A one-dimensional cluster A₂B₂ with contact forces

The real line holds two bosons A of mass 4 and two bosons B of mass 1. H = Σpᵢ²/2mᵢ + Σgᵢⱼδ(xᵢ − xⱼ) over six pairs (ħ = 1), where g(AA) = −4, g(AB) = −3 and g(BB) = −2. Is A₂B₂ stable, and where is the bottom E of its spectrum?

Decimal bounds, including those on the margin of stability, are rounded outwards (lower ones down, upper ones up). Percentages come from the printed bounds.

A pair of reduced mass μ has the cusp exp(−κ|x|), with κ = −μg: κ(AA) = 4 × 2 = 8, κ(AB) = 3 × 4/5 = 12/5 and κ(BB) = 2 × 1/2 = 1. So A₂ is bound at −½ × 8 × 4 = −16, AB is bound at −½ × 12/5 × 3 = −18/5 and B₂ is bound at −½ × 1 × 2 = −1.

Hall–Post: the internal kinetic energy is the sum of the pairs' relative ones with weights (mᵢ + mⱼ)/10, and each weight divides that pair's energy. That gives E ≥ −16/(4/5) − 4 × (18/5)/(1/2) − 1/(1/5) = −269/5 = −53.8000.

Barta: E is at least the least Hψ/ψ of any positive ψ. The product ψ of the six cusps cancels every δ, and decays in each gap at the rate a = Σκ of the pairs spanning it. With vᵢ = −∂ᵢ ln ψ/mᵢ, the four orderings up to reflection have
ordering | a | v | Hψ/ψ = −Σ½mv² | probability
AABB | 64/5, 48/5, 29/5 | −16/5, 4/5, 19/5, 29/5 | −512/25 − 32/25 − 361/50 − 841/50 = −229/5 | 0.3816
ABAB | 64/5, 69/5, 29/5 | −16/5, −1, 2, 29/5 | −512/25 − 1/2 − 8 − 841/50 = −229/5 | 0.2654
ABBA | 64/5, 69/5, 64/5 | −16/5, −1, 1, 16/5 | −512/25 − 1/2 − 1/2 − 512/25 = −1049/25 | 0.0601
BAAB | 29/5, 69/5, 29/5 | −29/5, −2, 2, 29/5 | −841/50 − 8 − 8 − 841/50 = −1241/25 | 0.2929
The least value, in BAAB, proves E ≥ −1241/25 = −49.6400. The probabilities go as 1/Πa, halved for ABBA and BAAB with no separate mirror image, and averaging with their unrounded values gives E ≤ −46.6937.

The v need not be a gradient. Squaring ∂ᵢ + mᵢvᵢ proves E ≥ −max Σ½mv² whenever the separation speeds of two neighbours, before and after their exchange, add up to at least −2g: 8 for AA, 6 for AB and 4 for BB. The optimum rounds to this, with v reversed and negated in mirror images.
ordering | v | Σ½mv²
AABB | −3.22, 0.78, 3.88, 5.88 | 46.768
ABAB | −3.29, −0.83, 2.07, 5.69 | 46.7505
ABBA | −3.38, −1, 1, 3.38 | 46.6976
BAAB | −5.54, −2, 2, 5.54 | 46.6916
In AABB, for instance, AA has 2 × 4 = 8, AB has 3.1 + 2.9 = 6 with ABAB and BB has 2 × 2 = 4. Hence E ≥ −46.768.

For an upper bound, let the rate in a gap depend freely on the two groups that it separates: a = 12.9 for A–AB₂, 5.7 for B–A₂B, 9.6 for A₂–B₂ and 13.8 for AB–AB.
ordering | probability, rounded to sum to 1 | v | Σ½mv² | contacts Σga
AABB | 0.3793 | −3.225, 0.825, 3.9, 5.7 | 46.01 | −51.6 − 28.8 − 11.4 = −91.8
ABAB | 0.2638 | −3.225, −0.9, 2.025, 5.7 | 45.65 | −38.7 − 41.4 − 17.1 = −97.2
ABBA | 0.0583 | −3.225, −0.9, 0.9, 3.225 | 42.41 | −38.7 − 27.6 − 38.7 = −105
BAAB | 0.2986 | −5.7, −2.025, 2.025, 5.7 | 48.89 | −17.1 − 55.2 − 17.1 = −89.4
The unrounded entries give E ≤ −46.7101, and sums of 3, 8 and 24 such functions, with identical particles told apart and then symmetrized, give −46.7137, −46.7191 and −46.7201 (0.89 s).

Against E ≤ −46.7201, relative gaps are 15% for Hall–Post, 6.2% for Barta and 0.034% for the unrounded v, whose bound is −46.7359 (10 ms). Uncertified, the optimum's multipliers (and the trial state) give probability 0.374 (0.376) to AABB, 0.310 (0.304) to BAAB and 0.261 (0.263) to ABAB, the trial state's three likeliest orderings, while ⟨δ⟩ is 9.01 (9.03) for AA, 4.29 (4.28) for AB and 3.00 (2.97) for BB.

The same bound on the fragments gives thresholds of at least −28.6062 for B + A₂B, −17 for A₂ + B₂, at least −10.4568 for A + AB₂ and −36/5 for AB + AB. So A₂B₂ is stable, by at least 18.1139, or about 39% of |E|.